First stop band for sound in a laminate of four layers

Longitudinal waves cross an infinite laminate of period 1, obeying −(p u′)′ = λ w u with λ = (2πν)². Its layers have thicknesses d = 0.3, 0.1, 0.2 and 0.4, moduli p = 2, 4, 10 and 50, and densities w = 3, 8, 1 and 2. Bound the frequencies ν₁ and ν₂ at the edges of the first gap.

Bounds are rounded outwards (lower ones down, upper ones up). Percentages come from the printed numbers, and those after “at least” are rounded down.

The edges are the two lowest antiperiodic eigenvalues λⱼ = 1/xⱼ, and by Hadamard's theorem the period's transfer matrix has (2 + tr T)/4 = Π(1 − λxⱼ). A layer with r = d/p, m = wd and φ² = λrm multiplies (u, pu′) by [[cos φ, r sin φ/φ], [−λm sin φ/φ, cos φ]]. The running product T is a power series with exact rational coefficients, shown here cut short and rounded:

through layer | r | m | T₁₁ | T₁₂ | T₂₁ | T₂₂
1 | 0.15 | 0.9 | 1 − 0.0675λ + 0.00075938λ² | 0.15 − 0.003375λ | −0.9λ + 0.02025λ² | 1 − 0.0675λ + 0.00075938λ²
2 | 0.025 | 0.8 | 1 − 0.1λ + 0.0020323λ² | 0.175 − 0.0066458λ | −1.7λ + 0.085917λ² | 1 − 0.1975λ + 0.0045510λ²
3 | 0.02 | 0.2 | 1 − 0.136λ + 0.0039740λ² | 0.195 − 0.010959λ | −1.9λ + 0.10945λ² | 1 − 0.2345λ + 0.0062992λ²
4 | 0.008 | 0.8 | 1 − 0.1544λ + 0.0053027λ² | 0.203 − 0.0134677λ | −2.7λ + 0.22518λ² | 1 − 0.3937λ + 0.015985λ²

The full, unrounded product has
(2 + tr T)/4 ≈ 1 − 0.137025 λ + 0.0053219317 λ² − 8.0629133×10⁻⁵ λ³ + 6.3765147×10⁻⁷ λ⁴ − 3.0863942×10⁻⁹ λ⁵ + …

The xⱼ are the Green's operator's eigenvalues, all positive, and Newton's identities give its traces sₙ = Σ xⱼⁿ:
s₁ = Σr Σm/4 = 0.203×2.7/4 = 0.137025
s₂ ≈ 0.137025 s₁ − 0.0053219317 × 2 ≈ 0.0081319872
s₃ ≈ 0.137025 s₂ − 0.0053219317 s₁ + 8.0629133×10⁻⁵ × 3 ≈ 0.00062693525
s₄ ≈ 0.137025 s₃ − 0.0053219317 s₂ + 8.0629133×10⁻⁵ s₁ − 6.3765147×10⁻⁷ × 4 ≈ 5.1125523×10⁻⁵
s₅ ≈ 0.137025 s₄ − 0.0053219317 s₃ + 8.0629133×10⁻⁵ s₂ − 6.3765147×10⁻⁷ s₁ + 3.0863942×10⁻⁹ × 5 ≈ 4.2527011×10⁻⁶

Since x₁ ≤ s₁, ν₁ ≥ 0.429 (Lyapunov, Krein). The ratio sₙ/sₙ₋₁ bounds x₁ from below, being a weighted mean of the xⱼ. Likewise the roots of (s₃ − xs₂)(s₅ − xs₄) = (s₄ − xs₃)² are Ritz values, and bound x₁ and x₂ from below. From these s₂ to s₅, x² − 0.1114555x + 0.002305693 ≈ 0, so x₁ ≥ 0.084010 and x₂ ≥ 0.0274. Each leaves less of s₅ for the other: x₁⁵ + x₂⁵ ≤ s₅, with x₂ ≤ x₁, gives x₁ ≤ 0.084221 and x₂ ≤ 0.0369. The exact traces confirm all four. Without rounding, in terms of ν = 1/(2π√x), and ending at other traces, against a true gap of about 0.3529 (uncertified, from the roots of 2 + tr T):

last trace | ν₁ | ν₂ | share of the gap proved
1 | ≥ 0.429 | ≥ 0.608 | none
2 | [0.529, 0.654] | ≥ 0.630 | none
3 | [0.544, 0.574] | ≥ 0.677 | 29.2%
4 | [0.5473, 0.5541] | [0.736, 1.350] | 51.5%
5 | [0.54841, 0.54911] | [0.828, 0.961] | 79.0%
6 | [0.548583, 0.548640] | [0.879, 0.913] | 93.6%
7 | [0.5485980, 0.5486027] | [0.8962, 0.9039] | 98.5%
8 | [0.5485993, 0.5485998] | [0.9002, 0.9021] | 99.6%
9 | [0.5485994, 0.5485995] | [0.90119, 0.90160] | 99.9%

Nine traces take 16 ms and forbid 0.5485995 < ν < 0.90119, a band 49% as wide as its central frequency. By their upper bounds, the two edges supply at least 61% and 22% of s₁, and 95% and 4.8% of s₃. The travel time is Σ√(rm) ≈ 0.3674 + 0.1414 + 0.06325 + 0.08000, so Bragg's condition gives ν ≈ 0.767, inside the gap.